Casimir bounds for a Heisenberg magnet on a graph of five sites and five bonds

Site i has spin sᵢ and spin vector Sᵢ (ħ = 1). Enclose the lowest eigenvalue E₀ of
  (a) H = 2S₁·S₂ + 3S₂·S₃ + S₂·S₄ + 3S₃·S₄ + 2S₄·S₅, with all spins 1
  (b) H = 3S₁·S₂ + S₂·S₃ + S₂·S₄ + 2S₃·S₄ + 3S₄·S₅, with spin 1 on sites 1, 3 and 5; 2 on sites 2 and 4
  (c) H = S₁·S₂ + 2S₂·S₃ + 3S₂·S₄ + 2S₃·S₄ + S₄·S₅, with all spins 1/2

Bounds are rounded outwards (lower ones down, upper ones up). Percentages come from the rounded numbers as printed.

(a) Giving each term its own lowest eigenvalue, E₀ ≥ −22. Larger blocks can do better, and the addition of angular momenta solves some of them.

If the spins of two groups of sites add up to p ≥ q, the scalar product of their spin vectors is at least −q(p + 1). Allowing stars (a site with some of its neighbours), write H as the sum of the left sides in
  S₂·(S₁ + S₃) ≥ −1·3 = −3
  S₂·(S₁ + S₃ + S₄) ≥ −1·4 = −4
  S₃·(S₂ + S₄) ≥ −3
  2S₄·(S₃ + S₅) ≥ −2·1·3 = −6
The shared terms add up: 1 + 1 = 2 for S₁·S₂; 1 + 1 + 1 = 3 for S₂·S₃; 1 + 2 = 3 for S₃·S₄. So E₀ ≥ −16.

Over all pairs of a group with total spin S, Σ Sᵢ·Sⱼ = [S(S+1) − Σ sᵢ(sᵢ+1)]/2. Allowing fully connected groups, write H as the sum of the left sides in
  2S₂·(S₁ + S₃) ≥ −6
  2S₄·(S₃ + S₅) ≥ −6
  S₂·S₃ + S₂·S₄ + S₃·S₄ ≥ (0 − 3·2)/2 = −3
Here 2 + 1 = 3 for S₂·S₃, S₃·S₄. So E₀ ≥ −15.

For an upper bound, take the state with
  S₁ + S₃ + S₅ (spin 3) and S₂ + S₄ (spin 2) coupled to spin 1 up, with scalar product −8 and ⟨S₁ᶻ⟩ = ⟨S₃ᶻ⟩ = ⟨S₅ᶻ⟩ = 2/3, ⟨S₂ᶻ⟩ = ⟨S₄ᶻ⟩ = −1/2
In a group of sites at its largest spin p, Sᵢ acts as sᵢ/p times the group's spin, and an inner bond gives sᵢsⱼ. The moments follow from a rule: if spins p and q are coupled to total spin S with Sᶻ = S, the first has the mean z component [S(S+1) + p(p+1) − q(q+1)]/(2S + 2). This gives ⟨H⟩ = 2·(−4/3) + 3·(−4/3) + 1 + 3·(−4/3) + 2·(−4/3) = −37/3 ≤ −12.3333.

Hence −15 ≤ E₀ ≤ −12.3333, a gap of 22% of the trial energy's depth below the spectrum's mean (at 0). Numerically (uncertified) E₀ ≈ −13.6451, so the lower bound has 51% of the slack.

(b) Term by term, E₀ ≥ −33.

Allowing stars, write H as the sum of the left sides in
  3S₁·S₂ ≥ −3·1·3 = −9
  2S₄·S₅ ≥ −6
  S₃·(S₂ + S₄) ≥ −1·5 = −5
  S₄·(S₂ + S₃ + S₅) ≥ −2·5 = −10
Here 2 + 1 = 3 for S₄·S₅; 1 + 1 = 2 for S₃·S₄. So E₀ ≥ −30.

Allowing fully connected groups, write H as the sum of the left sides in
  3S₁·S₂ ≥ −9
  2S₄·S₅ ≥ −6
  S₄·(S₃ + S₅) ≥ −2·3 = −6
  S₂·S₃ + S₂·S₄ + S₃·S₄ ≥ (0 − 2·6 − 2)/2 = −7
Here 2 + 1 = 3 for S₄·S₅; 1 + 1 = 2 for S₃·S₄. So E₀ ≥ −28.

For an upper bound, take the state with
  S₁ and S₂ coupled to spin 1 up, with scalar product −3 and ⟨S₁ᶻ⟩ = −1/2, ⟨S₂ᶻ⟩ = 3/2
  S₃ + S₅ (spin 2) and S₄ coupled to spin 0, with scalar product −6
A bond between separate factors of the state gives ⟨Sᵢᶻ⟩⟨Sⱼᶻ⟩. This gives ⟨H⟩ = 3·(−3) + 2·(−3) + 3·(−3) = −24.

Hence −28 ≤ E₀ ≤ −24, a gap of 17% of the trial energy's depth below the spectrum's mean (at 0). Numerically E₀ ≈ −25.0855, so the lower bound has 73% of the slack.

(c) Term by term, E₀ ≥ −27/4.

Allowing stars, write H as the sum of the left sides in
  (1/2)S₂·(S₃ + S₄) ≥ −(1/2)·(1/2)·2 = −1/2
  S₂·(S₁ + S₃ + S₄) ≥ −(1/2)·(5/2) = −5/4
  (1/2)S₃·(S₂ + S₄) ≥ −1/2
  (1/2)S₄·(S₂ + S₃) ≥ −1/2
  S₄·(S₂ + S₃ + S₅) ≥ −5/4
Here 1/2 + 1 + 1/2 = 2 for S₂·S₃; 1/2 + 1 + 1/2 + 1 = 3 for S₂·S₄; 1/2 + 1/2 + 1 = 2 for S₃·S₄. So E₀ ≥ −4.

Allowing fully connected groups, write H as the sum of the left sides in
  S₂·(S₁ + S₃ + S₄) ≥ −5/4
  S₄·(S₂ + S₃ + S₅) ≥ −5/4
  S₂·S₃ + S₂·S₄ + S₃·S₄ ≥ (3/4 − 3·(3/4))/2 = −3/4
Here 1 + 1 = 2 for S₂·S₃, S₃·S₄; 1 + 1 + 1 = 3 for S₂·S₄. So E₀ ≥ −13/4 = −3.25.

For an upper bound, take a + 2b − c + d, where a = (1,2)(3,4), b = (1,5)(2,4), c = (1,2)(4,5), d = (2,3)(4,5) are products of singlets (↑↓ − ↓↑)/√2, with the free spin up. Between two of them, Sᵢ·Sⱼ is −3/4 or 3/4 times the overlap if their bonds link i to j in an odd or even number of steps, and otherwise 0. So
  ⟨a|H|a⟩ = (3/4)(−1 − 2) = −9/4
  ⟨a|b⟩ = 1/4, ⟨a|H|b⟩ = (3/16)(−1 + 2 − 3 − 2 − 1) = −15/16
  ⟨a|c⟩ = −1/2, ⟨a|H|c⟩ = (−3/8)(−1 − 2 − 1) = 3/2
  ⟨a|d⟩ = 1/4, ⟨a|H|d⟩ = (3/16)(−1 − 2 + 3 − 2 − 1) = −9/16
  ⟨b|H|b⟩ = (3/4)(−3) = −9/4
  ⟨b|c⟩ = −1/2, ⟨b|H|c⟩ = (−3/8)(−1 − 3 − 1) = 15/8
  ⟨b|d⟩ = 1/4, ⟨b|H|d⟩ = (3/16)(−1 − 2 − 3 + 2 − 1) = −15/16
  ⟨c|H|c⟩ = (3/4)(−1 − 1) = −3/2
  ⟨c|d⟩ = −1/2, ⟨c|H|d⟩ = (−3/8)(−1 − 2 − 1) = 3/2
  ⟨d|H|d⟩ = (3/4)(−2 − 1) = −9/4
and ⟨H⟩ = [−9/4 + 4·(−15/16) − 2·(3/2) + 2·(−9/16) + 4·(−9/4) − 4·(15/8) + 4·(−15/16) − 3/2 − 2·(3/2) − 9/4]/[1 + 4·(1/4) − 2·(−1/2) + 2·(1/4) + 4 − 4·(−1/2) + 4·(1/4) + 1 − 2·(−1/2) + 1] = −11/4 = −2.75.

Hence −3.25 ≤ E₀ ≤ −2.75, a gap of 18% of the trial energy's depth below the spectrum's mean (at 0). Numerically E₀ ≈ −2.7500, so the lower bound has all of the slack.